Local energies for a lattice exciton on an open ladder of three rungs

The bonds ⟨ij⟩ are 1–2, 1–3, 2–4, 3–4, 3–5, 4–6, 5–6. An electron hops with amplitude −t and a hole with −t′. They have energy U on the same site and V on bonded sites. Enclose the lowest eigenvalue E₀ for
  (a) t = 1; t′ = 3; U = −6; V = −1
  (b) t = 3 on 1–2, 3–4, 5–6 and 2 elsewhere; t′ = 4 on 1–2, 3–4, 5–6 and 2 elsewhere; U = −4; V = 0

Bounds are rounded outwards (lower ones down, upper ones up). Percentages come from the rounded numbers as printed.

(a) Let ψ depend on the particles' sites, in the order named. No off-diagonal element is positive, so by Perron–Frobenius some ground state is nonnegative and has every symmetry. Up to the site permutations (1 5)(2 6) and (1 2)(3 4)(5 6), the amplitudes (with their weights) are ψ₁ on [1,1] (4), ψ₂ on [1,2] (4), ψ₃ on [1,3] (4), ψ₄ on [1,4] (4), ψ₅ on [1,5] (4), ψ₆ on [1,6] (4), ψ₇ on [3,1] (4), ψ₈ on [3,2] (4), ψ₉ on [3,3] (2), ψ₁₀ on [3,4] (2). The weight w counts the configurations that share an amplitude. H is symmetric for the squared norm Σ wψ², and ⟨H⟩ = Σ wψ(Hψ)/Σ wψ². On the amplitudes, H acts as
  (Hψ)₁ = −6ψ₁ − 4ψ₂ − 3ψ₃ − ψ₇
  (Hψ)₂ = −4ψ₁ − ψ₂ − 3ψ₄ − ψ₈
  (Hψ)₃ = −3ψ₁ − ψ₃ − 4ψ₄ − 3ψ₅ − ψ₉
  (Hψ)₄ = −3ψ₂ − 4ψ₃ − 3ψ₆ − ψ₁₀
  (Hψ)₅ = −3ψ₃ − 4ψ₆ − ψ₇
  (Hψ)₆ = −3ψ₄ − 4ψ₅ − ψ₈
  (Hψ)₇ = −ψ₁ − ψ₅ − ψ₇ − 4ψ₈ − 3ψ₉
  (Hψ)₈ = −ψ₂ − ψ₆ − 4ψ₇ − 3ψ₁₀
  (Hψ)₉ = −2ψ₃ − 6ψ₇ − 6ψ₉ − 4ψ₁₀
  (Hψ)₁₀ = −2ψ₄ − 6ψ₈ − 4ψ₉ − ψ₁₀
The row sums are −14, −9, −12, −11, −8, −8, −10, −9, −18, −13, so E₀ ≥ −18 (Gershgorin).

For any positive ψ, the lowest level is a weighted average of the entry-by-entry ratios Hψ/ψ, as the overlap of ψ with that nonnegative ground state shows. So the least ratio is a lower bound (Barta), while ⟨H⟩ is an upper bound. ψ = (3, 2, 2, 2, 1, 1, 2, 2, 4, 3) gives Hψ = (−34, −22, −26, −20, −12, −12, −26, −20, −52, −35), with ratios of about −11.33, −11, −13, −10, −12, −12, −13, −10, −13, −11.67. The least gives E₀ ≥ −13, and ⟨H⟩ = (−408 − 176 − 208 − 160 − 48 − 48 − 208 − 160 − 416 − 210)/(36 + 16 + 16 + 16 + 4 + 4 + 16 + 16 + 32 + 18) = −1021/87 ≤ −11.7356.

ψ = (10, 7, 8, 7, 4, 4, 9, 7, 19, 12) gives Hψ = (−121, −75, −97, −77, −49, −44, −108, −83, −232, −144), with ratios of about −12.1, −10.71, −12.125, −11, −12.25, −11, −12, −11.86, −12.21, −12. The least gives E₀ ≥ −49/4 = −12.25, and ⟨H⟩ = (−4840 − 2100 − 3104 − 2156 − 784 − 704 − 3888 − 2324 − 8816 − 3456)/(400 + 196 + 256 + 196 + 64 + 64 + 324 + 196 + 722 + 288) = −5362/451 ≤ −11.8891.

Hence −12.25 ≤ E₀ ≤ −11.8891, a gap of 6.1% of the trial energy's depth below the best unsymmetrized configuration (at −6). Numerically (uncertified) E₀ ≈ −11.9241, so the lower bound has 90% of the slack.

(b) Now
  (Hψ)₁ = −4ψ₁ − 7ψ₂ − 2ψ₃ − 2ψ₇
  (Hψ)₂ = −7ψ₁ − 2ψ₄ − 2ψ₈
  (Hψ)₃ = −2ψ₁ − 7ψ₄ − 2ψ₅ − 2ψ₉
  (Hψ)₄ = −2ψ₂ − 7ψ₃ − 2ψ₆ − 2ψ₁₀
  (Hψ)₅ = −2ψ₃ − 7ψ₆ − 2ψ₇
  (Hψ)₆ = −2ψ₄ − 7ψ₅ − 2ψ₈
  (Hψ)₇ = −2ψ₁ − 2ψ₅ − 7ψ₈ − 2ψ₉
  (Hψ)₈ = −2ψ₂ − 2ψ₆ − 7ψ₇ − 2ψ₁₀
  (Hψ)₉ = −4ψ₃ − 4ψ₇ − 4ψ₉ − 7ψ₁₀
  (Hψ)₁₀ = −4ψ₄ − 4ψ₈ − 7ψ₉
The row sums are −15, −11, −13, −13, −11, −11, −13, −13, −19, −15, so E₀ ≥ −19.

ψ = (4, 3, 3, 3, 2, 2, 3, 3, 5, 4) gives Hψ = (−49, −40, −43, −39, −26, −26, −43, −39, −72, −59), with ratios of about −12.25, −13.33, −14.33, −13, −13, −13, −14.33, −13, −14.4, −14.75. The least gives E₀ ≥ −59/4 = −14.75, and ⟨H⟩ = (−784 − 480 − 516 − 468 − 208 − 208 − 516 − 468 − 720 − 472)/(64 + 36 + 36 + 36 + 16 + 16 + 36 + 36 + 50 + 32) = −2420/179 ≤ −13.5195.

ψ = (10, 8, 11, 10, 7, 7, 11, 10, 20, 16) gives Hψ = (−140, −110, −144, −139, −93, −89, −144, −139, −280, −220), with ratios of about −14, −13.75, −13.09, −13.9, −13.29, −12.71, −13.09, −13.9, −14, −13.75. The least gives E₀ ≥ −14, and ⟨H⟩ = (−5600 − 3520 − 6336 − 5560 − 2604 − 2492 − 6336 − 5560 − 11200 − 7040)/(400 + 256 + 484 + 400 + 196 + 196 + 484 + 400 + 800 + 512) = −7031/516 ≤ −13.6259.

Hence −14 ≤ E₀ ≤ −13.6259, a gap of 3.9% of the trial energy's depth below the best unsymmetrized configuration (at −4). Numerically E₀ ≈ −13.6425, so the lower bound has 96% of the slack.